Magnetization steps of spins 1 on a fan of 7 triangles

All 9 sites have spin s = 1. H = Σ J Sᵢ·Sⱼ over 15 bonds:
J = 1 on 1–2, 1–9, 2–3, 2–9, 3–4, 3–9, 4–5, 4–9, 5–6, 5–9, 6–7, 6–9, 7–8, 7–9, 8–9
Bound the lowest energy E(S) of each total spin. With M the total Sᶻ, which M are provably the ground state's in H − hM?

Bounds on E(S) are rounded outwards (lower ones down, upper ones up). Gaps, steps and percentages come from the printed numbers.

The polarized state has E(9) = 15×1 = 15. A magnon Σ uᵢS⁻ᵢ lowers this by ε if εuᵢ = Σⱼ J sⱼ(uᵢ − uⱼ). Here Σⱼ J sⱼ is 2 on {1,8}, 3 on {2…7} and 8 on {9}, which leads to ε(ε − 3)(ε − 9)(ε² − 6ε + 7)(ε⁴ − 12ε³ + 50ε² − 84ε + 47) = 0. The largest ε is 9. With each spin split into 2s spins 1/2, magnons are bosons whose hard cores and SᶻSᶻ repulsion (J > 0) only raise the energy, so E(9 − k) ≥ 15 − 9k, and ε is the saturation field. A mode with this ε has u = 1 on {1…8} and −8 on {9}.

For S = 7, split H − 8M into solvable pieces, whose minima add up to a lower bound. S(A) sums the spins on the sites A, and a ⊗ b → c gives the sizes of two spins and of their sum. M′ is a piece's own M:
  (1/2) S₁·S₂ − M′ is least at 1 ⊗ 1 → 1: (1/2)×(−1) − 1×1 = −3/2; likewise S₇·S₈
  (73/160) S₂·S₃ − (73/80)M′ is least at 1 ⊗ 1 → 1: (73/160)×(−1) − (73/80)×1 = −219/160; likewise S₆·S₇
  (137/160) S₃·S₄ − (137/80)M′ is least at 1 ⊗ 1 → 1: (137/160)×(−1) − (137/80)×1 = −411/160; likewise S₅·S₆
  S₄·S₅ − 2M′ is least at 1 ⊗ 1 → 1: −1 − 2×1 = −3
  (1/2) S₂·S(1,3) − (3/2)M′ is least at 1 ⊗ 2 → 2: (1/2)×(−1) − (3/2)×2 = −7/2; likewise S₇·S(6,8)
  (9/32) S₉·S(2,3,5,6) − (9/8)M′ is least at 1 ⊗ 4 → 3: (9/32)×(−5) − (9/8)×3 = −153/32; likewise S₉·S(3,4,6,7)
  (17/80) S₉·S(1,2,3,7,8) − (17/16)M′ is least at 1 ⊗ 5 → 4: (17/80)×(−6) − (17/16)×4 = −221/40; likewise S₉·S(1,2,6,7,8)
  (1/4) S₉·S(1,2,4,5,8) − (5/4)M′ is least at 1 ⊗ 5 → 4: (1/4)×(−6) − (5/4)×4 = −13/2; likewise S₉·S(1,4,5,7,8)
  (3/80) S₉·S(1,3,4,5,8) − (3/16)M′ is least at 1 ⊗ 5 → 4: (3/80)×(−6) − (3/16)×4 = −39/40; likewise S₉·S(1,4,5,6,8)
  (7/320) S(2,3,9)² − (7/80)M′ is least at spin 1: (7/320)×2 − (7/80)×1 = −7/160; likewise S(6,7,9)²
  (23/320) S(3,4,9)² − (23/80)M′ is least at spin 1: (23/320)×2 − (23/80)×1 = −23/160; likewise S(5,6,9)²
Bonds in several pieces get their full J: 2×1/2 = 1 on 1–2; 2×1/4 + 2×17/80 + 2×3/80 = 1 on 1–9; 1/2 + 73/160 + 7/160 = 1 on 2–3; 9/32 + 1/4 + 2×17/80 + 7/160 = 1 on 2–9; 137/160 + 23/160 = 1 on 3–4; 2×9/32 + 17/80 + 23/160 + 7/160 + 3/80 = 1 on 3–9; 9/32 + 2×1/4 + 23/160 + 2×3/80 = 1 on 4–9 (and bonds equivalent by symmetry). The pieces' fields total 3/2 + 2×5/4 + 2×17/16 + 1 + 2×3/16 = 15/2 on 1, 8; 3/2 + 5/4 + 9/8 + 2×17/16 + 1 + 73/80 + 7/80 = 8 on 2, 7; 137/80 + 3/2 + 2×9/8 + 17/16 + 73/80 + 23/80 + 3/16 + 7/80 = 8 on 3, 6; 2 + 137/80 + 2×5/4 + 9/8 + 23/80 + 2×3/16 = 8 on 4, 5; 2×5/4 + 2×9/8 + 2×17/16 + 2×23/80 + 2×3/16 + 2×7/80 = 8 on 9. The field missing on single spins costs at most 2×(1/2)×1 = 1. Subtract the squares' s(s+1) terms, 9/8. The sum is −2×3/2 − 2×219/160 − 2×411/160 − 3 − 2×7/2 − 2×153/32 − 2×221/40 − 2×13/2 − 2×39/40 − 2×7/160 − 2×23/160 − 1 − 9/8 = −943/16, so at M = S, E(S) ≥ −943/16 + 8S.

A moment bound minimizes ⟨H⟩ requiring only ⟨O†O⟩ ≥ 0 for spin polynomials O of a given degree (at degree 3, scalars and vectors on connected sites), and that S² acts as S(S+1) in the moments used. From degree 2 it also uses two facts about a sector's lowest state: ⟨[H, Sᵢ·Sⱼ×Sₖ]⟩ = 0, and ⟨[O, [H, O]]⟩ ≥ 0 for O = Σ c Sᵢ·Sⱼ. At S = 7 the sizes are 20 (<0.1 s), 366 (0.3 s) and 1853 (5 s) moments. Certified bounds on E(S), with the pieces retuned for each S:
S | multiplets | magnons ≥ | pieces ≥ | degree 1 ≥ | degree 2 ≥ | degree 3 ≥ | trial ≤
8 | 8 | 6.000 | 5.307 | −7.062 | 5.999 | 5.999 | 6.000
7 | 36 | −3.000 | −2.938 | −9.952 | −2.001 | −2.001 | −1.999
6 | 111 | −12.000 | −7.334 | −12.314 | −5.040 | −4.849 | −4.847
5 | 258 | −21.000 | −10.667 | −14.172 | −7.503 | −7.300 | −7.274
4 | 468 | −30.000 | −14.000 | −15.541 | −9.438 | −9.227 | −9.169
3 | 672 | −39.000 | −15.500 | −16.428 | −10.870 | −10.648 | −10.584
2 | 750 | −48.000 | −16.889 | −16.831 | −11.812 | −11.601 | −11.550
1 | 603 | −57.000 | −17.000 | −16.722 | −12.236 | −12.083 | −12.049
0 | 232 | −66.000 | −17.000 | −15.731 | −11.996 | −11.928 | −11.922

Relative to the spectrum's width, about 15 + 12.049 = 27.049, the worst gaps to the trial energies are 200% for magnons (at S = 0), 20% for pieces (at S = 2), 48% for degree 1 (at S = 8), 1.1% for degree 2 (at S = 3) and 0.24% for degree 3 (at S = 3).

M = S is lowest wherever its trial energy − hS is below the lower bound − hS′ of every other spin S′. That proves these steps below saturation:
  M = 1 between h = 0 and −11.601 + 12.049 = 0.448
  M = 2 between h = −11.55 + 12.083 = 0.533 and −10.648 + 11.55 = 0.902
  M = 3 between h = −10.584 + 11.601 = 1.017 and −9.227 + 10.584 = 1.357
  M = 4 between h = −9.169 + 10.648 = 1.479 and −7.3 + 9.169 = 1.869
  M = 5 between h = −7.274 + 9.227 = 1.953 and −4.849 + 7.274 = 2.425
  M = 6 between h = −4.847 + 7.3 = 2.453 and −2.001 + 4.847 = 2.846
  M = 7 between h = −1.999 + 4.849 = 2.85 and 6 + 1.999 = 7.999
  M = 8 between h = 6 + 2.001 = 8.001 and 15 − 6 = 9
The widest of these, at 7/9 of the full M, spans 57% of the saturation field. With the upper and lower bounds swapped, the same test shows that S = 0 is never lowest at any h ≥ 0.